Weighted clusters for the SU(3) Heisenberg model on the J₁–J₂–J₃ honeycomb lattice, J = (1, 0.5, 0.4)

SU(3) spins, each with three colours, sit on the infinite J₁–J₂–J₃ honeycomb lattice. Its 2D cell has two sites (A1, A2), and A2(−1,0) is A2 shifted by (−1,0) cells. Each cell's twelve bonds form three symmetry classes:
class 1, J₁ = 1: A1–A2, A1–A2(−1,0), A1–A2(0,−1) (first neighbours, making a connected net)
class 2, J₂ = 0.5: A1–A1(1,0), A1–A1(0,1), A1–A1(1,−1), A2–A2(1,0), A2–A2(0,1), A2–A2(1,−1) (second neighbours, making separate nets)
class 3, J₃ = 0.4: A1–A2(1,−1), A1–A2(−1,1), A1–A2(−1,−1) (third neighbours, making separate nets)
H = Σ J Pᵢⱼ counts each bond once. Pᵢⱼ swaps two sites' colours. Bound the ground-state energy per site, e.

Bounds are rounded outwards (lower ones down, upper ones up), and a tiny safety margin can shift even round values. Gaps and percentages come from the printed numbers.

Let p₁, p₂, p₃ be the means of ⟨P⟩ over each class. Then e = 1.5 p₁ + 1.5 p₂ + 0.6 p₃. The contents of Young diagrams with at most three rows show 3p₁ + 6p₂ ≥ −2 on a nine-arm star, 4p₁ + 4p₂ + 2p₃ ≥ −2 on a 5-site simplex (A1, A2, A1(1,0), A2(0,−1), A2(1,−1)) and 5p₁ + 4p₂ ≥ −3 on a complete multipartite graph of 1 + 1 + 4 sites (A1, A2, A1(1,0), A1(0,1), A2(−1,0), A2(0,−1)). Multiplying by 1/60, 0.3 and 0.05 and summing gives e ≥ −0.7834.

Any state bounds e from above. These repeat a unit along the given cell vectors, perhaps with commuting or disjoint gates on top, so that interval arithmetic can evaluate them on the infinite lattice.
optimized unit | repeated by | e ≤
14 unentangled spins | (2,−3) (1,2) | 0.6853
two 10-site clusters | (4,−2) (1,2) | 0.0198
two 10-site clusters joined by four 3-site and four 2-site gates | (4,−2) (1,2) | 0.0105

For Anderson's cluster bound, spread one cell's total couplings, 3 for p₁, 3 for p₂ and 1.2 for p₃, over the matching terms in a cluster, to make an operator W. Averaged over its symmetry copies, ⟨W⟩ = 2e in the ground state, so e ≥ λ/2 for its lowest eigenvalue λ. The weights can be tuned, and other terms added with weights that cancel over equivalent places, since neither changes that average. These are five of 38 clusters tried with tuned weights, each the best trade-off of bound and simplicity in its size range, except IV, picked as a weaker contrast:
I, A1 with four of its twelve neighbours: A1, A2(−1,0), A2(0,−1), A1(−1,0), A1(0,−1)
II, A1 with six of its twelve neighbours: A1, A2, A2(−1,0), A2(0,−1), A2(−1,−1), A1(−1,0), A1(0,−1)
III, a triangle with six of its 19 neighbours: A1, A2, A2(1,−1), A1(1,0), A2(0,−1), A1(1,−1), A1(0,1), A2(−1,0), A2(−1,1)
IV, a class-2 triangle with six of its 19 neighbours: A1, A1(1,0), A1(0,1), A2(1,0), A2(−1,0), A2(0,1), A2(0,−1), A2(1,−1), A2(−1,1)
V, A1 with ten of its twelve neighbours: A1, A2, A2(−1,0), A2(0,−1), A2(−1,−1), A1(−1,0), A1(0,−1), A1(1,−1), A1(−1,1), A1(1,0), A1(0,1)

The table has certified lower bounds on e, with the number of free weights in brackets. The gap is from a row's best bound to the best trial state's energy, relative to 1.1895, that state's depth below the infinite-temperature energy 1.2.
cluster | sites | bonds by class | equal weights | tuned weights | added pair terms | added three-site terms | gap | seconds
I | 5 | 4+4+2 | −0.9001 | −0.9001 (3) | none free | −0.9001 (6) | 77% | 0.2
II | 7 | 7+8+3 | −0.6507 | −0.5639 (8) | none free | −0.5182 (19) | 44% | 0.7
III | 9 | 9+12+5 | −0.7160 | −0.3659 (23) | −0.3652 (29) | −0.3307 (94) | 29% | 8
IV | 9 | 6+9+6 | −1.5363 | −1.0877 (2) | none free | −1.0761 (4) | 91% | 1
V | 11 | 11+17+7 | −0.5858 | −0.2875 (17) | −0.2862 (24) | not run | 25% | 19
On V, tuned weights close 50% of the gap from −0.5858 and added pair terms 0.22%. The 7 sites of II beat the 9 of IV by 0.5579.

Number the sites of II from 1 to 7. Each row's terms share its weight evenly.
for | terms | equal weight | mean in a ground state of that W | tuned weight
p₁ | 1–2 | 3/7 | −0.582 | 0.443
p₁ | 1–3, 1–4 | 6/7 | −0.494 | 1.7395
p₁ | 3–6, 4–7 | 6/7 | −0.497 | 0.6663
p₁ | 5–6, 5–7 | 6/7 | −0.499 | 0.1512
p₂ | 1–6, 1–7 | 0.75 | −0.104 | 1.0674
p₂ | 2–3, 2–4 | 0.75 | −0.292 | 0.5239
p₂ | 3–4 | 0.375 | 0.980 | 0.6668
p₂ | 3–5, 4–5 | 0.75 | −0.480 | 0.6663
p₂ | 6–7 | 0.375 | 0.980 | 0.0756
p₃ | 1–5 | 0.4 | 0.788 | 0.5337
p₃ | 3–7, 4–6 | 0.8 | −0.210 | 0.6663
Equal weights let p₂ be −0.480 on 3–5 but 0.980 on the equivalent 3–4. Tuning gives these two terms the weights 0.33 and 0.67, and both means become −0.130 in a mixture of the tuned W's lowest states. For the Young diagrams [3,2,2], [4,2,1], [3,3,1], [5,1,1], [5,2], W's lowest levels are −1.1278, −1.1278, −0.9552, −0.7863, 1.1764, and no other sector goes below the least of them. With these rounded weights, interval Cholesky factorization proves W ≥ −1.1279, so e ≥ −0.5640. The table's −0.5639 comes from a separate certificate, with the weights tuned to seven decimals.

The best lower bound is the table's entry for V with added pair terms, whose certificate isn't printed. So −0.2862 ≤ e ≤ 0.0105, which is 0.6748 to 0.9715 below the unentangled state's 0.6853.
uncertified mean | optimum of cluster V | best trial state | difference × coefficient in e
p₁ | −0.3889 | −0.3913 | −0.0036
p₂ | 0.1479 | 0.2222 | 0.1115
p₃ | 0.1254 | 0.4400 | 0.1888
The last column adds up to 0.2967, which is cluster V's gap.

Retuning cluster III, without added terms, at other values of J₃ gives these bounds, beside its uncertified means:
J₃ | e ≥ | p₁ | p₂ | p₃
−0.2 | −0.8907 | −0.34 | −0.09 | 0.84
0 | −0.6681 | −0.46 | 0.02 | 0.65
0.2 | −0.4887 | −0.48 | 0.04 | 0.53
0.6 | −0.3981 | −0.10 | 0.07 | −0.39
0.8 | −0.5496 | 0.01 | 0.10 | −0.59
1.2 | −0.9760 | 0.12 | 0.20 | −0.80
Used as a trial state at another J₃, the original ground state has energy e + (1.5 p₃)(J₃ − 0.4), which can't be below that row's bound. Since e ≤ 0.0105, J₃ = 1.2 gives p₃ ≥ (−0.9760 − 0.0105)/1.2 ≥ −0.823.